Moment hierarchy for the spin-1/2 XXZ model on a partly diamond-decorated prismatic pentagonal lattice, J = (1, 1, 0.6, 0.4), Δ = 0.5

Spins 1/2 with Pauli matrices X, Y, Z sit on the infinite prismatic pentagonal lattice with each bond of one kind replaced by a bonded pair of sites, each joined to both its ends. Its 2D cell has five sites (A, B1, B2, C1, C2), and B2(−1,0) is B2 shifted by (−1,0) cells. Each cell's nine bonds form four symmetry classes:
class 1, J₁ = 1: B1–B2, B1–B2(−1,0) (original bonds, making chains)
class 2, J₂ = 1: A–B1, A–B2(0,−1) (original bonds, making three-site paths)
class 3, J₃ = 0.6: A–C1, A–C1(−1,0), A–C2, A–C2(−1,0) (making one-dimensional strands)
class 4, J₄ = 0.4: C1–C2 (making dimers)
H = Σ J (XᵢXⱼ + YᵢYⱼ + Δ ZᵢZⱼ) counts each bond once, with Δ = 0.5. Bound the ground-state energy per site, e.

Bounds and proved ranges are rounded outwards (lower ends down, upper ends up). Gaps and percentages come from the printed numbers.

Let t₁, t₂, t₃, t₄ be the means of ⟨XX + YY⟩ over each class and z₁, z₂, z₃, z₄ those of ⟨ZZ⟩ over each class. Then e = 0.4 t₁ + 0.4 t₂ + 0.48 t₃ + 0.08 t₄ + 0.2 z₁ + 0.2 z₂ + 0.24 z₃ + 0.04 z₄. Averaged over spin rotations about z, a bond has ⟨XX⟩ = ⟨YY⟩ = t/2. One bond splits into blocks with ZZ = −1 and 1, with levels −2.5, 1.5, 0.5 in classes 1 and 2; −1.5, 0.9, 0.3 in class 3; −1, 0.6, 0.2 in class 4. Term by term, e ≥ −(4/5) × 2.5 − (4/5) × 1.5 − (1/5) × 1 = −3.4000.

Any state bounds e from above. These repeat a unit along the given cell vectors, perhaps with commuting or disjoint gates on top, so that interval arithmetic can evaluate them on the infinite lattice.
optimized unit | repeated by | e ≤
ten unentangled spins | (1,0) (1,−2) | −1.2 + 10⁻⁶
ten spins with 18 commuting gates exp(−iθSᶻSᶻ), one a bond, in local axes | (1,0) (1,−2) | −1.4388
one 16-site and two 2-site clusters | (2,0) (1,−2) | −1.3788
one 16-site and two 2-site clusters joined by four 4-site gates | (2,0) (1,−2) | −1.4489

The matrix ⟨P†Q⟩ over any list of operators is positive semidefinite in every state. A ground state averaged over symmetries keeps its energy, so entries can be equated under translations and 8 point operations, and many vanish or coincide by spin symmetries and time reversal. Optimizing over the remaining entries, or moments, is a semidefinite program, whose dual certificate is verified in interval arithmetic. Lists are centred on A, B1 and C1, with 1 included, and reach is the sum of an operator's sites' distances from the centre, in bonds. For example, with A, B1, C1, B2(0,−1) as sites 0 to 3, the matrix's real part includes
P \ Q | X₀ | X₁ | X₂ | iZ₀Y₂ | iZ₀Y₃
X₀ | 1 | (1/2)t₂ | (1/2)t₃ | (1/2)t₃ | (1/2)t₂
X₁ | (1/2)t₂ | 1 | ⟨X₁X₂⟩ | 0 | 0
X₂ | (1/2)t₃ | ⟨X₁X₂⟩ | 1 | −z₃ | 0
iZ₀Y₂ | (1/2)t₃ | 0 | −z₃ | 1 | ⟨X₁X₂⟩
iZ₀Y₃ | (1/2)t₂ | 0 | 0 | ⟨X₁X₂⟩ | 1

rung | operators added (how many at each centre) | moments | e ≥ | relative gap to −1.4489 | seconds
1 | X, Y, Z to reach 1 (21+12+12); H's own bond strings to reach 1 (18+9+9) | 22 | −1.6699 | 15% | <0.1
2 | X, Y, Z to reach 3 (75+81+60); H's own bond strings to reach 4 (48+42+45) | 308 | −1.6699 | 15% | 0.2
3 | other Pauli strings on bonds to reach 3 (96+72+78) | 487 | −1.5424 | 6.5% | 0.4
4 | products of spins two steps apart to reach 2 (171+108+81) | 1188 | −1.5137 | 4.5% | 2
5 | three-spin products to reach 2 (405+81+81) | 1368 | −1.5053 | 3.9% | 4
6 | X, Y, Z to reach 4 (141+126+102); H's own bond strings to reach 6 (102+111+81); other Pauli strings on bonds to reach 4 (96+84+90); products of spins two steps apart to reach 3 (171+108+153); three-spin products to reach 4 (675+324+540) | 4404 | −1.4954 | 3.2% | 42
Three-spin products live on connected triples.

Starting from rung 5's −1.5053, each group of operators is either dropped or extended by one shell, and the extensions' gains were used to choose rung 6:
operators | e ≥ if dropped | next reach (how many) | moments | e ≥ if extended
X, Y, Z | −1.5297 | 4 (141+126+102) | 2244 | −1.5009
H's own bond strings | −1.5056 | 5 (96+102+81) | 2002 | −1.5046
other Pauli strings on bonds | −1.5190 | 4 (96+84+90) | 1422 | −1.5053
products of spins two steps apart | −1.5200 | 3 (171+108+153) | 1405 | −1.5053
three-spin products | −1.5137 | 3 (621+324+324) | 1813 | −1.5002
Dropping X, Y, Z costs most, 0.0244 or 43% of that rung's gap. Of the extensions that were run, that of three-spin products gains most, 0.0051 or 9.0% of that rung's gap.

Rung 6 raises the −3.4000 found by hand to −1.4954, with a separate certificate that isn't printed. So −1.4954 ≤ e ≤ −1.4489, which is 0.2489 to 0.2954 below the unentangled state's −1.2. Diagonalizing 10 sites with periods (2,0) (1,−1) gives an uncertified −1.2557, which the upper bound rules out for the infinite lattice. Minimizing and maximizing a mean under rung 5 and e ≤ −1.4489 bounds it too.
symmetry-averaged mean | rung 6, uncertified | best trial state | proved range
t₁ | −1.202 | −1.161 | −1.304 to −1.015
t₂ | −1.034 | −1.037 | −1.267 to −0.686
t₃ | −1.081 | −1.042 | not run
t₄ | 0.957 | 0.930 | not run
z₁ | −0.347 | −0.312 | not run
z₂ | −0.226 | −0.222 | not run
z₃ | −0.192 | −0.169 | not run
z₄ | 0.040 | 0.070 | −0.543 to 0.615
XX on A–A(1,0) (2 steps) | 0.395 | not run | 0.125 to 0.565
XX on A–B2 (2 steps) | 0.400 | not run | 0.220 to 0.507
XX on A–B1(1,0) (3 steps) | −0.386 | not run | −0.534 to −0.135
XX on A–C1(1,0) (3 steps) | −0.429 | not run | not run
XX on A–B2(1,0) (4 steps) | 0.382 | not run | not run

At other values of Δ, rung 5 and a state with commuting gates, its repeating unit and angles chosen afresh for each row, give these bounds, beside some of the rung's uncertified means:
Δ | e ≥ | e ≤ | relative gap | z₁ | z₂ | z₃ | z₄ | XX on A–A(1,0)
−0.1 | −1.3405 | −1.2968 | 3.4% | −0.25 | −0.17 | −0.15 | 0.13 | 0.46
0.1 | −1.3890 | −1.3378 | 3.8% | −0.29 | −0.19 | −0.16 | 0.10 | 0.44
0.3 | −1.4439 | −1.3855 | 4.2% | −0.32 | −0.21 | −0.18 | 0.06 | 0.42
0.7 | −1.5736 | −1.4967 | 5.1% | −0.40 | −0.26 | −0.20 | −0.01 | 0.38
0.9 | −1.6508 | −1.5585 | 5.9% | −0.45 | −0.30 | −0.24 | −0.01 | 0.34
1.3 | −1.9376 | −1.8841 | 2.8% | −0.79 | −0.71 | −0.79 | 0.86 | 0.09